Order of two Bloch levels at Γ in a rectangular lattice with plane group p2mm

A particle in the infinite continuum has H = −∇² + V, with

V = 3 C₁ − 3 C₂
C₁ = cos x cos y
C₂ = cos 2x cos y

The coordinates are the phases bᵢ·r of the cell's reciprocal basis, so ∇² = ∂x² + 1.5∂y², with energies in units of ħ²b₁²/2m. Reciprocal vectors G = (h, j) have integer entries, and |G|² = h² + 1.5j².

At Bloch vector k = (0, 0), sector A is odd under (x, y) → (−x, y) and (−x, −y). Sector B is even under (−x, y) and (−x, −y). Bound their lowest levels, E_A and E_B, and Δ = E_B − E_A.

Bounds are rounded outwards (lower ones down, upper ones up). Percentages and bounds on Δ come from the printed numbers.

Term by term, V ≥ v = −(3×1 + 3×1) = −6.

Sector A has symmetrized waves of kinetic energy 1, 2.5, 4, …, of which nine are needed.

function | kinetic energy t | mean square
f₁ = sin x | 1 | 1/2
f₂ = sin x cos y | 2.5 | 1/4
f₃ = sin 2x | 4 | 1/2
f₄ = sin 2x cos y | 5.5 | 1/4
f₅ = sin x cos 2y | 7 | 1/4
f₆ = sin 3x | 9 | 1/2
f₇ = sin 2x cos 2y | 10 | 1/4
f₈ = sin 3x cos y | 10.5 | 1/4
f₉ = sin 3x cos 2y | 15 | 1/4

C₁f₁ = (1/2) f₄
C₂f₁ = −(1/2) f₂ + (1/2) f₈
Vf₁ = 1.5 f₂ + 1.5 f₄ − 1.5 f₈
C₁f₂ = (1/4) f₃ + (1/4) f₇
C₂f₂ = −(1/4) f₁ − (1/4) f₅ + (1/4) f₆ + (1/4) f₉
Vf₂ = 0.75 f₁ + 0.75 f₃ + 0.75 f₅ − 0.75 f₆ + 0.75 f₇ − 0.75 f₉

So f₁ has energy θ = 1, and squared couplings (after normalization) w₂ = 1.5²/2 = 1.125, w₄ = 1.5²/2 = 1.125 and w₈ = 1.5²/2 = 1.125. Orthogonal to f₁ and f₂, H ≥ t + v ≥ 4 − 6 = −2. So E = −2.3 is a lower bound if the Schur complement of H − E on f₁ and f₂ is nonnegative. Each other function lowers that by at most the product of its couplings over t + v − E, which leaves 1/2 × [[a, b], [b, c]], with
a = 3.3 − 1.125/1.8 − 1.125/6.8 ≥ 2.509
c = 2.4 − 0.5625/0.3 − 0.28125/3.3 − 0.5625/5.3 − 0.28125/6.3 − 0.28125/11.3 ≥ 0.264
b = 0.75
As a > 0 and ac ≥ b², E_A ≥ −2.3. From above, f₁ + u f₂ has energy (1 + 1.5 u + 1.25 u²)/(1 + 0.5 u²), and u = −0.73 gives E_A ≤ 0.46.

Sector B starts at t = 0, 1, 1.5, …, of which ten are needed.

function | t | mean square
g₁ = 1 | 0 | 1
g₂ = cos x | 1 | 1/2
g₃ = cos x cos y | 2.5 | 1/4
g₄ = cos 2x | 4 | 1/2
g₅ = cos 2x cos y | 5.5 | 1/4
g₆ = cos 2y | 6 | 1/2
g₇ = cos x cos 2y | 7 | 1/4
g₈ = cos 3x | 9 | 1/2
g₉ = cos 2x cos 2y | 10 | 1/4
g₁₀ = cos 3x cos 2y | 15 | 1/4

C₁g₁ = g₃
C₂g₁ = g₅
Vg₁ = 3 g₃ − 3 g₅
C₁g₃ = (1/4) g₁ + (1/4) g₄ + (1/4) g₆ + (1/4) g₉
C₂g₃ = (1/4) g₂ + (1/4) g₇ + (1/4) g₈ + (1/4) g₁₀
Vg₃ = 0.75 g₁ − 0.75 g₂ + 0.75 g₄ + 0.75 g₆ − 0.75 g₇ − 0.75 g₈ + 0.75 g₉ − 0.75 g₁₀

Here θ = 0, and w₃ = 3²/4 = 2.25 and w₅ = 3²/4 = 2.25. Keeping g₁ and g₃, with E = −5.18 below 1 − 6:
a = 5.18 − 2.25/4.68 ≥ 4.699
c = 1.92 − 0.28125/0.18 − 0.28125/3.18 − 0.28125/5.18 − 0.140625/6.18 − 0.28125/8.18 − 0.140625/9.18 − 0.140625/14.18 ≥ 0.132
b = 0.75
As a > 0 and ac ≥ b², E_B ≥ −5.18. From above, g₁ + u g₃ has energy (1.5 u + 0.625 u²)/(1 + 0.25 u²), and u = −0.94 gives E_B ≤ −0.70.

So far −5.64 ≤ Δ ≤ 1.6, which leaves the order open. Now let P project on a sector's n functions of least kinetic energy, listed above or not. Ritz's upper bound ignores the rest. Schur's lower bound keeps the couplings to them, but lowers V to −6 among them. Aronszajn's lowers W = V + 6 ≥ 0 to WP(PWP)⁻¹PW, and also bounds the second level, which Temple's inequality needs.

sector | n | Ritz (upper) | Schur | Aronszajn | Temple | (upper − best lower)/splitting | time
A | 1 | 1.00 | −3.77 | −3.57 | no bound | 245% | 3 ms
A | 3 | 0.38 | −1.20 | −1.04 | no bound | 76% | 12 ms
A | 7 | 0.16 | −0.01 | 0.01 | −0.30 | 8.0% | 4 ms
A | 17 | 0.08593 | 0.08568 | 0.08568 | 0.08279 | 0.013% | 5 ms
A | 38 | 0.08572946 | 0.08572938 | 0.08572938 | 0.08572733 | 4.3×10⁻⁶% | 5 ms
B | 1 | 0.00 | −5.01 | −5.01 | no bound | 268% | 3 ms
B | 3 | −0.27 | −4.42 | −3.81 | no bound | 189% | 4 ms
B | 7 | −1.51 | −2.09 | −1.95 | −4.05 | 24% | 4 ms
B | 17 | −1.7786 | −1.7844 | −1.7840 | −1.8608 | 0.29% | 3 ms
B | 38 | −1.7832077 | −1.7832115 | −1.7832114 | −1.7833397 | 0.00020% | 5 ms

Hence −1.86894086 ≤ Δ ≤ −1.86893708, and B is lower. Among all the levels at this k (uncertified), E_A is band 3 and E_B is band 1.

First-order perturbation theory gives Δ = −1. Second order gives 1 − 1.125/1.5 − 1.125/4.5 − 1.125/9.5 ≈ −0.118 for A, which is provably too low, by about 11% of |Δ|. For B it gives 0 − 2.25/2.5 − 2.25/5.5 ≈ −1.309, which is provably too high, by about 25% of |Δ|.

Against E_B ≈ −1.783, at n = 7 the Ritz value, −1.517, is 0.266 too high and the Schur bound, −2.086, is 0.303 too low. The omitted part of the state has mean kinetic energy 9.2 and mean potential −1.6 (uncertified), where the bound assumes −6. Giving every omitted function the least of their kinetic energies, 7, makes the Schur bound −2.383, which multiplies its error by 2.0.